Free energy of the four-state Potts antiferromagnet on the medial trellis lattice

The infinite medial trellis lattice has sites A to E in each cell (x,y). The bonds are A–B, A–B(1,0), A–D(1,−1), A–E(0,−1), B–C, B–C(−1,0), C–D, C–E, D–E, D–E(−1,0) and their translates, where a bare letter means cell 0. Each site has one of the colours a, b, c, d, and δᵢⱼ is 1 for equal colours and 0 otherwise. The Boltzmann weight has a factor (1/5)^δᵢⱼ for each bond. Z sums these weights on a box of N sites with free boundaries. Bound p = lim (ln Z)/N, which is −βf per site.

Bounds are rounded outwards (lower ones down, upper ones up). Gaps and percentages come from the printed numbers.

Give the states a, b, c, d independent probabilities (1/16, 1/16, 7/16, 7/16) on A and C; (11/24, 11/24, 1/24, 1/24) on B; (26/51, 3/17, 8/51, 8/51) on D; (3/17, 26/51, 8/51, 8/51) on E. By Gibbs–Bogoliubov, p is at least any state's entropy plus its mean log weight, here 1.11625 + 0.31077 ln(1/5), so p ≥ 0.6160.

Order the sites by y, then x, then letter, and write the weight as a product of one factor W per site, which depends on that site and on a few earlier ones, its shield. Summing over the last site turns its W into a number R(shield), and so on backwards, so each site multiplies Z by between min R and max R. Moving a positive factor from some sites in one W to their translates in another leaves p unchanged, and can make R more even. Each site is numbered 0, and its shield 1, 2, … is the first k of its list, but always includes those before the semicolon, with which it interacts.
A: D(1,−1), E(0,−1); A(−1,0), C(−1,0), D(2,−1), E(1,−1), E(−1,0)
B: A, C(−1,0), A(−1,0); E(−1,0), D(2,−1), E(1,−1), D(3,−1)
C: B; E(−1,0), A, D(2,−1), E(1,−1), D(3,−1), E(2,−1)
D: C, E(−1,0); D(−1,0), E(−2,0), A, D(2,−1), E(1,−1)
E: D, C; A, E(−1,0), D(2,−1), E(1,−1), D(3,−1)
Shield states are listed up to permuting the colours.

With nothing moved, only the sites that interact with site 0 matter.
A: W = (1/5)^(δ₀₁ + δ₀₂), so R(aa) = 1/25 + 3 = 76/25, R(ab) = 2×1/5 + 2 = 12/5.
B: W = (1/5)^(δ₀₁ + δ₀₂ + δ₀₃), so R(aaa) = 1/125 + 3 = 376/125, R(aab) = R(aba) = R(abb) = 1/25 + 1/5 + 2 = 56/25, R(abc) = 3×1/5 + 1 = 8/5.
C: W = (1/5)^δ₀₁, and R = 1/5 + 3 = 16/5 always.
D: W = (1/5)^(δ₀₁ + δ₀₂), so R(aa) = 1/25 + 3 = 76/25, R(ab) = 2×1/5 + 2 = 12/5.
E: W = (1/5)^(δ₀₁ + δ₀₂), so R(aa) = 1/25 + 3 = 76/25, R(ab) = 2×1/5 + 2 = 12/5.
Hence 12/5 × 8/5 × 16/5 × 12/5 × 12/5 ≤ e^(5p) ≤ 76/25 × 376/125 × 16/5 × 76/25 × 76/25, and 0.851 ≤ p ≤ 1.120.

At k = 1, move factors from 1,2 of A to 0,2 of D and 1,2 of E to 0,1 of D.
A: W = (1/5)^(δ₀₁ + δ₀₂) · (4/5)^δ₁₂, so R(aa) = 4/125 + 3×4/5 = 304/125, R(ab) = 2×1/5 + 2 = 12/5.
B: W = (1/5)^(δ₀₁ + δ₀₂ + δ₀₃), so R(aaa) = 1/125 + 3 = 376/125, R(aab) = R(aba) = R(abb) = 1/25 + 1/5 + 2 = 56/25, R(abc) = 3×1/5 + 1 = 8/5.
C: W = (1/5)^δ₀₁, and R = 1/5 + 3 = 16/5 always.
D: W = (1/5)^(δ₀₁ + δ₀₂) · (5/4)^(δ₀₁ + δ₀₂), so R(aa) = 1/16 + 3 = 49/16, R(ab) = 2×1/4 + 2 = 5/2.
E: W = (1/5)^(δ₀₁ + δ₀₂) · (4/5)^δ₁₂, so R(aa) = 4/125 + 3×4/5 = 304/125, R(ab) = 2×1/5 + 2 = 12/5.
Hence 12/5 × 8/5 × 16/5 × 5/2 × 12/5 ≤ e^(5p) ≤ 304/125 × 376/125 × 16/5 × 49/16 × 304/125, and 0.860 ≤ p ≤ 1.033.

At k = 3, move factors from 1,2 of A to 0,2 of D; 2,3 of B to 0,3 of C; 1,3 of C to 0,1 of B; 1,2 of D to 0,2 of C and 1,2 of E to 0,1 of D.
A: W = (1/5)^(δ₀₁ + δ₀₂) · (11/14)^δ₁₂, so R(aaa) = R(aab) = 11/350 + 3×11/14 = 418/175, R(aba) = R(abb) = R(abc) = 2×1/5 + 2 = 12/5.
B: W = (1/5)^(δ₀₁ + δ₀₂ + δ₀₃) · (3/4)^δ₂₃ · (12/13)^δ₀₁, so R(aaa) = 0.006 + 3×0.750 = 2.256, R(aab) = R(aba) = 0.037 + 0.200 + 2 = 2.237, R(abb) = 0.138 + 0.030 + 2×0.750 = 1.668, R(abc) = 0.185 + 2×0.200 + 1 = 1.585.
C: W = (1/5)^δ₀₁ · (4/3)^δ₀₃ · (13/12)^δ₁₃ · (11/9)^δ₀₂, so R(aaa) = 0.3531 + 3×1.0833 = 3.603, R(aab) = 0.2444 + 1.3333 + 2 ≈ 3.578, R(aba) = 0.2889 + 1.3241 + 2×1.0833 ≈ 3.780, R(abb) = 0.200 + 1.630 + 2 = 3.830, R(abc) = 0.2000 + 1.2222 + 1.3333 + 1 ≈ 3.756.
D: W = (1/5)^(δ₀₁ + δ₀₂) · (14/11)^(δ₀₁ + δ₀₂) · (9/11)^δ₁₂, so R(aaa) = R(aab) = 0.0530 + 3×0.8182 ≈ 2.508, R(aba) = R(abb) = R(abc) = 2×0.2545 + 2 = 2.509.
E: W = (1/5)^(δ₀₁ + δ₀₂) · (11/14)^δ₁₂, so R(aaa) = R(aab) = 11/350 + 3×11/14 = 418/175, R(aba) = R(abb) = R(abc) = 2×1/5 + 2 = 12/5.
Hence, rounding outwards, 418/175 × 1.584 × 3.577 × 2.507 × 418/175 ≤ e^(5p) ≤ 12/5 × 2.256 × 3.830 × 2.510 × 12/5, and 0.878 ≤ p ≤ 0.966.

Next, arbitrary moved factors are optimized for each side separately, the lower one by a local search. The upper bound is then the Markov entropy decomposition, which replaces the entropy per site by that of a site given its shield. Gaps are relative to Δ = p − 0.5816, the gain over uniformly random states, which is 0.341 at the midpoint of the best bounds.
k | shield states | p ≥ | p ≤ | gap/Δ | time
1 | 12 | 0.860 | 1.028 | 49% | 0.2 s
2 | 13 | 0.863 | 1.001 | 40% | 0.2 s
3 | 25 | 0.890 | 0.965 | 22% | 0.3 s
4 | 75 | 0.900 | 0.941 | 12% | 0.6 s
5 | 255 | 0.910 | 0.933 | 6.7% | 3 s
6 | 935 | 0.9178 | 0.9278 | 2.9% | 45 s
7 | 3,575 | 0.9200 | 0.9245 | 1.3% | 6 s

The Bethe approximation, 0.9400, lies 4.5% of Δ above the best upper bound. At k = 5, the upper bound is 1.120 with nothing moved, no better with one-site factors, 0.942 with pairs and 0.933 with triples, as with all factors.

The local distribution that attains the k = 7 upper bound has, uncertified, ⟨δᵢⱼ⟩ = 0.069, against 0.155 in the product state. With the weight (1/5)^(δᵢⱼ) changed to w^(δᵢⱼ), w = 1/6 gives p ≤ 0.9012 and w = 6/25 gives p ≤ 0.9518. As p is convex in ln w, with slope 2⟨δᵢⱼ⟩, chords to p ≥ 0.9200 prove 0.051 ≤ ⟨δᵢⱼ⟩ ≤ 0.088, averaged over bonds. For the entropy s = p − 2⟨δᵢⱼ⟩ ln(1/5) that means 1.08 ≤ s ≤ 1.21, out of ln 4 = 1.386.